The transverse-field Ising model on a tube of 3 stacked pentagons, at Γ = 3

With Pauli matrices on 15 sites, H = C − Γ Σ Xᵢ and C = Σ J ZᵢZⱼ over 25 bonds:
J = 2 on the path 1–2–…–5, the path 11–12–…–15, 1–5, 1–6, 2–7, 3–8, 4–9, 5–10, 6–11, 7–12, 8–13, 9–14, 10–15, 11–15
J = −1 on 6–7, 6–10, 7–8, 8–9, 9–10
Bound the lowest energy E₀.

Bounds are rounded outwards (lower ones down, upper ones up), and the values g(b) are rounded down before they are summed. Errors come from the printed bounds.

C is least, −29, in 10 configurations, such as {1,3,7,9,10,11,13} down, which frustrates 4–5, 6–7, 6–10, 7–8, 8–9, 14–15. So −29 − 15×3 = −74 ≤ E₀ ≤ −45, the energy with every X = 1. Give each site half of its bonds' energy, of size at most ½Σ|J|. Xᵢ anticommutes with that, so E₀ ≥ −15×√(3² + 3²) ≥ −63.640. That ignores frustration. Sharing out only 0.85C, and bounding the rest by C's minimum, E₀ ≥ −0.15×29 − 15×√(3² + 2.55²) ≥ −63.410.

No off-diagonal element is positive, so E₀ ≥ min Hψ/ψ over configurations, for any ψ > 0 (Barta). Take ψ = r^(C/2) with r = 0.8667. If flipping site i raises C by 2bᵢ, then Hψ/ψ = Σ g(bᵢ) with g(b) = −b/2 − 3×0.8667ᵇ, which is at least −4.272 at b = 6, −3.693 at 4, −3.254 at 2, −3 at 0, −2.994 at −2, −3.317 at −4, −4.078 at −6. The worst configuration at each value of C:
C | configurations | down spins of the worst | Hψ/ψ
−29 | 10 | {1,3,7,9,10,11,13} | 6g(6) + 2g(4) + 7g(2) ≥ −55.796
−25 | 90 | {1,3,5,7,9,11,13} | 6g(6) + g(4) + 6g(2) + g(0) + g(−2) ≥ −54.843
−21 | 390 | {1,3,7,9,11,13} | 6g(6) + g(4) + 5g(2) + 2g(−2) + g(−4) ≥ −54.9
−17 | 1150 | {1,3,7,11,13} | 6g(6) + 2g(4) + g(2) + 6g(−2) ≥ −54.236
−13 | 2420 | {1,3,4,7,10,11} | 4g(6) + 7g(2) + 2g(0) + 2g(−6) ≥ −54.022
−9 | 3690 | {1,3,7,10,11} | 4g(6) + 6g(2) + g(0) + g(−2) + g(−4) + 2g(−6) ≥ −54.079
−5 | 4562 | {1,7,8,10,11} | 2g(6) + 2g(4) + 6g(2) + 2g(−2) + 3g(−6) ≥ −53.676
−1 | 5230 | {2,4,5,6,8} | 3g(6) + 4g(2) + 2g(0) + 3g(−2) + 3g(−6) ≥ −53.048
3 | 5340 | {1,7,10,11} | 2g(6) + 7g(2) + 2g(−4) + 4g(−6) ≥ −54.268
7 | 4350 | {1,7,11} | 2g(6) + g(4) + 3g(2) + 4g(−2) + g(−4) + 4g(−6) ≥ −53.604
11 | 2890 | {1,3} | 2g(6) + 3g(2) + 5g(−2) + 5g(−6) ≥ −53.666
15 | 1674 | {2,6,8} | g(6) + 4g(2) + 3g(−2) + 2g(−4) + 5g(−6) ≥ −53.294
19 | 740 | {2,6} | g(6) + 2g(2) + g(0) + 4g(−2) + g(−4) + 6g(−6) ≥ −53.541
23 | 190 | {1} | g(6) + g(2) + 6g(−2) + 7g(−6) ≥ −54.036
27 | 30 | {6,8} | 2g(2) + 4g(−2) + 2g(−4) + 7g(−6) ≥ −53.664
31 | 10 | {6} | g(2) + 4g(−2) + 2g(−4) + 8g(−6) ≥ −54.488
35 | 2 | {} | 5g(−2) + 10g(−6) ≥ −55.75
So Barta's bound is E₀ ≥ −55.796.

The eigenvector certifies −51.82121 ≤ E₀ ≤ −51.82120. It has mean X ≈ 0.85, and weight ≈ 0.025 on the 10 minima of C. Optimized Barta and Rayleigh bounds, with sizes counted after symmetry, and errors from that upper end relative to the 6.8212 that it gains below −45:
  log ψ ∝ C (1 parameter): −55.783 (58%) and −51.603 (3.2%)
  a weight per bond (3 parameters): −55.101 (48%) and −51.633 (2.8%)
  + ZᵢZⱼ at distance 2 (7 parameters): −52.957 (17%) and −51.794 (0.40%)
  + all ZᵢZⱼ (10 parameters): −52.624 (12%) and −51.8142 (0.10%)
  + any function of each bᵢ (14 parameters, 0.1 s): −52.161 (5.0%) and −51.8188 (0.035%)
Minimizing ⟨H⟩ subject only to ⟨O†O⟩ ≥ 0 needs no enumeration. It gives −52.589 (11%; 32 moments) with O spanned by 1 and single Paulis, −52.589 (11%; 70 moments) with bond ZZ too and −51.919 (1.4%; 445 moments, 0.8 s) with all bond strings.

The two simple lower bounds at other fields, each retuned, with wC shared out among the sites and the rest bounded by C's minimum:
Γ | w | anticommutation ≥ | r | Barta ≥ | E₀ ≤
0.25 | 0.05 | −31.93 | 0.59 | −29.74 | −29.16
1 | 0.3 | −40.49 | 0.7412 | −34.45 | −31.83
10 | 1 | −156.61 | 0.9527 | −153.88 | −152.11